The saturation field of a spin-(½, 1) Heisenberg strip with two sites, two triangles and four squares per cell

Each cell n ∈ ℤ has spins aₙ and bₙ of lengths ½ and 1 (ħ = 1), and

H = H₀ − h Sᶻ_total, with H₀ = Σₙ [aₙ·bₙ + aₙ·aₙ₊₁ + bₙ·bₙ₊₁ + aₙ·bₙ₊₁ − 1.5 bₙ·aₙ₊₂].

Bracket h_sat, the least h at which the polarized state is a ground state.

Upper bounds are rounded up.

The polarized state has ⟨H₀⟩ = 2 × 1/2 + 1/4 + 1 − 1.5 × 1/2 = 1.5 per cell. A magnon (one spin lowered by a step) of momentum k costs an eigenvalue of h + T, where the Hermitian matrix T has

T_aa = −1.5 + cos k, T_bb = −2.25 + 2 cos k, T_ab = √2 (0.5 + 0.5 e^(ik) − 0.75 e^(−2ik)).

With u = cos k, det(h + T) = h² + 3uh − 3.75h + 6u³ + 5u² − 10.75u − 0.25. This is h(h − 0.75) at k = 0 and (h − 2)(h − 4.75) at k = π. Over all k, the largest root in h occurs at k = π. Below it a magnon lowers the energy, so h_sat ≥ h₁ = 4.75, where det(h + T) = 6(u + 1)(u² − (1/6)u + 0.75).

For each spin let ν = s − Sᶻ and β = S⁺/√(2s). Then, summing the quadratic form over sites, H = const + β†(h + T)β + V, with

V = Σₙ [ν(aₙ)ν(bₙ) + ν(aₙ)ν(aₙ₊₁) + ν(bₙ)ν(bₙ₊₁) + ν(aₙ)ν(bₙ₊₁) − 1.5 ν(bₙ)ν(aₙ₊₂) + (h − 2.25) ν(bₙ)(ν(bₙ) − 1)/2].

Magnons attract through ν(bₙ)ν(aₙ₊₂), so h₁ might not suffice.

From above, H is the sum of the translates of

K = (1/2) (a₂·b₂ + a₃·b₃ + b₁·b₂ + b₂·b₃) + a₂·a₃ + a₂·b₃ − (3/2) b₁·a₃ − h[(1/2) (aᶻ₂ + aᶻ₃) + (1/3) (bᶻ₁ + bᶻ₂ + bᶻ₃)],

whose polarized state lies below all its states with 1, 2, 3 and 4 magnons beyond h ≈ 5.7813, 4.869, 3.989 and 2.997 respectively (no larger number needs more than the highest of these), so h_sat ≤ 5.782. Adding to K the best terms that cancel between translates gives 4.75001.

So 4.75 ≤ h_sat ≤ 4.75001, which is within 0.00001 of h₁. The upper bound comes from K with the best terms added, by a separate certificate that is not printed.

With coupling g on bₙ·aₙ₊₂, the cluster a₁…a₄ confirms each h₁ as h_sat to 0.00001:

g | h₁ | reached at
−0.375 | (135 + √433)/32 ≈ 4.8690 | k = π
−0.75 | (63 + √193)/16 ≈ 4.8058 | k = π
−2.25 | (45 + √937)/16 ≈ 4.7257 | k = π
−3 | (9 + √97)/4 ≈ 4.7122 | k = π
−4.5 | (9 + √817)/8 ≈ 4.6979 | k = π